The best order of 6 unequal screened charges in a linear harmonic trap

6 classical particles move on the x axis: 3 of kind A (charge q = 2, trap energy x²), 2 of kind B (charge q = 3, trap energy 1.5x²) and 1 of kind C (charge q = 6, trap energy 3x²). A pair at distance r adds qq′ exp(−r)/r. Find the order in the ground state, and enclose its energy E₀.

Bounds, including the cost of other orders, are rounded outwards (lower ones down, upper ones up), and the closest rival's energy down and its slack up. Percentages come from the printed bounds.

Clusters first. Write each trap energy as kx²/2. The k total 18, so Lagrange's identity bounds the trap energy below by Σ_pairs kk′r²/36, and each pair can be minimized alone.
pair | number | energy | best r | minimum
AA | 3 | (1/9)r² + 4 exp(−r)/r | 1.959 | 0.7143
AB | 6 | (1/6)r² + 6 exp(−r)/r | 1.959 | 1.0715
AC | 3 | (1/3)r² + 12 exp(−r)/r | 1.959 | 2.1429
BB | 1 | (1/4)r² + 9 exp(−r)/r | 1.959 | 1.6072
BC | 2 | (1/2)r² + 18 exp(−r)/r | 1.959 | 3.2144
So E₀ ≥ 23.03. The sum of a triple's three such pair energies has the minimum (certified as below) AAA 2.754 (×1), ABA 3.555 (×6), ACA 5.820 (×3), ABB 4.730 (×3), ACB 7.608 (×6), BCB 9.731 (×1). Each pair lies in 4 triples, and dividing the total by 4 gives E₀ ≥ 27.77. The 15 clusters of 4, divided by 6, give 32.53. The 6 clusters of 5, divided by 4, give 36.31.

In a fixed order each pair energy is convex in x′ − x, so it lies above its tangent at trial positions, a constant force qq′ e⁻ʳ(1 + r)/r². The particles then decouple. With G the net force on one from the others, minimizing kx²/2 − Gx gives E ≥ E_trial − Σ (kx − G)²/(2k) for that whole order. Take AABCBA at −2.62, −1.74, −0.87, 0.29, 1.5, 2.53. For each later particle, a row gives the distance, the pair energy and the force on that particle.
A₁ | 0.88, 1.88538, 4.0279 | 1.75, 0.5958, 0.9363 | 2.91, 0.22464, 0.3018 | 4.12, 0.02366, 0.0294 | 5.15, 0.0045, 0.0054
A₂ | 0.87, 2.88932, 6.2104 | 2.03, 0.77637, 1.1588 | 3.24, 0.07253, 0.0949 | 4.27, 0.0131, 0.0162
B₃ | 1.16, 4.86444, 9.0579 | 2.37, 0.35499, 0.5048 | 3.4, 0.05889, 0.0762
C₄ | 1.21, 4.43599, 8.1021 | 2.24, 0.57031, 0.8249
B₅ | 1.03, 2.07965, 4.0987
particle | G | kx | slack
A₁ | −5.3008 | −5.24 | 0.000924
A₂ | −3.4524 | −3.48 | 0.000190
B₃ | −2.4922 | −2.61 | 0.00231
C₄ | 1.5915 | 1.74 | 0.00184
B₅ | 4.6325 | 4.5 | 0.00293
A₆ | 5.0214 | 5.06 | 0.000372
The rows' pair energies sum to 2.73398 + 3.75132 + 5.27832 + 5.0063 + 2.07965, and the trap adds 21.05555. The minimum for AABCBA is therefore in [39.8965, 39.9052].

trial for AABCBA | lower | upper | gap/E₀
equal spacing 1 from −2.7, matched to the equilibrium | 25 | 42 | 43%
equilibrium rounded to 0.1 | 38.0 | 40.0 | 5.0%
equilibrium rounded to 0.01 | 39.8965 | 39.9052 | 0.022%
equilibrium rounded to 0.001 | 39.90436 | 39.90455 | 0.00048%
Measured from the final upper bound, the cluster bounds leave 42%, 30%, 18% and 9.0%.

The closest rival, AACBBA, taken at −2.56, −1.66, −0.54, 0.61, 1.57, 2.58, has the unbalanced forces −0.012, 0.011, 0.021, −0.036, −0.037, 0.033, so it can't go below its energy less its slack, 39.9925 − 0.0009 = 39.9916. Certifying all 30 orders (up to reflection) at their equilibria, in interval arithmetic, took 0.05 s. The table has the lowest 14 and the highest two.
rank | order | spacings | E, at least
1 | AABCBA | 0.88, 0.87, 1.16, 1.21, 1.03 | 39.90453
2 | AACBBA | 0.90, 1.12, 1.15, 0.96, 1.01 | 39.9924
3 | ABACBA | 1.01, 0.85, 1.03, 1.21, 1.03 | 40.096
4 | AABCAB | 0.88, 0.87, 1.15, 1.08, 0.95 | 40.357
5 | AAACBB | 0.88, 0.76, 1.04, 1.18, 1.07 | 40.424
6 | AACBAB | 0.90, 1.12, 1.14, 0.84, 0.93 | 40.501
7 | ABACAB | 1.01, 0.85, 1.03, 1.08, 0.95 | 40.550
8 | ABCAAB | 1.02, 1.21, 1.03, 0.73, 0.93 | 40.628
9 | AACABB | 0.90, 1.12, 1.02, 0.82, 1.06 | 40.637
10 | AABBCA | 0.88, 0.86, 0.91, 1.15, 1.30 | 40.697
11 | ABABCA | 1.00, 0.83, 0.80, 1.15, 1.30 | 40.94
12 | ABBACA | 1.01, 0.94, 0.79, 1.03, 1.29 | 40.95
13 | AAABCB | 0.87, 0.75, 0.81, 1.14, 1.34 | 41.00
14 | AABACB | 0.88, 0.86, 0.80, 1.02, 1.34 | 41.03
29 | BAAABC | 0.91, 0.71, 0.67, 0.77, 1.18 | 43.60
30 | BBAAAC | 1.04, 0.79, 0.67, 0.68, 1.05 | 43.77
The first equilibrium's energy is at most 39.90454. So 39.90453 ≤ E₀ ≤ 39.90454, and the ground state is AABCBA. Any inequivalent order costs at least 0.087 more, about 0.22% of E₀.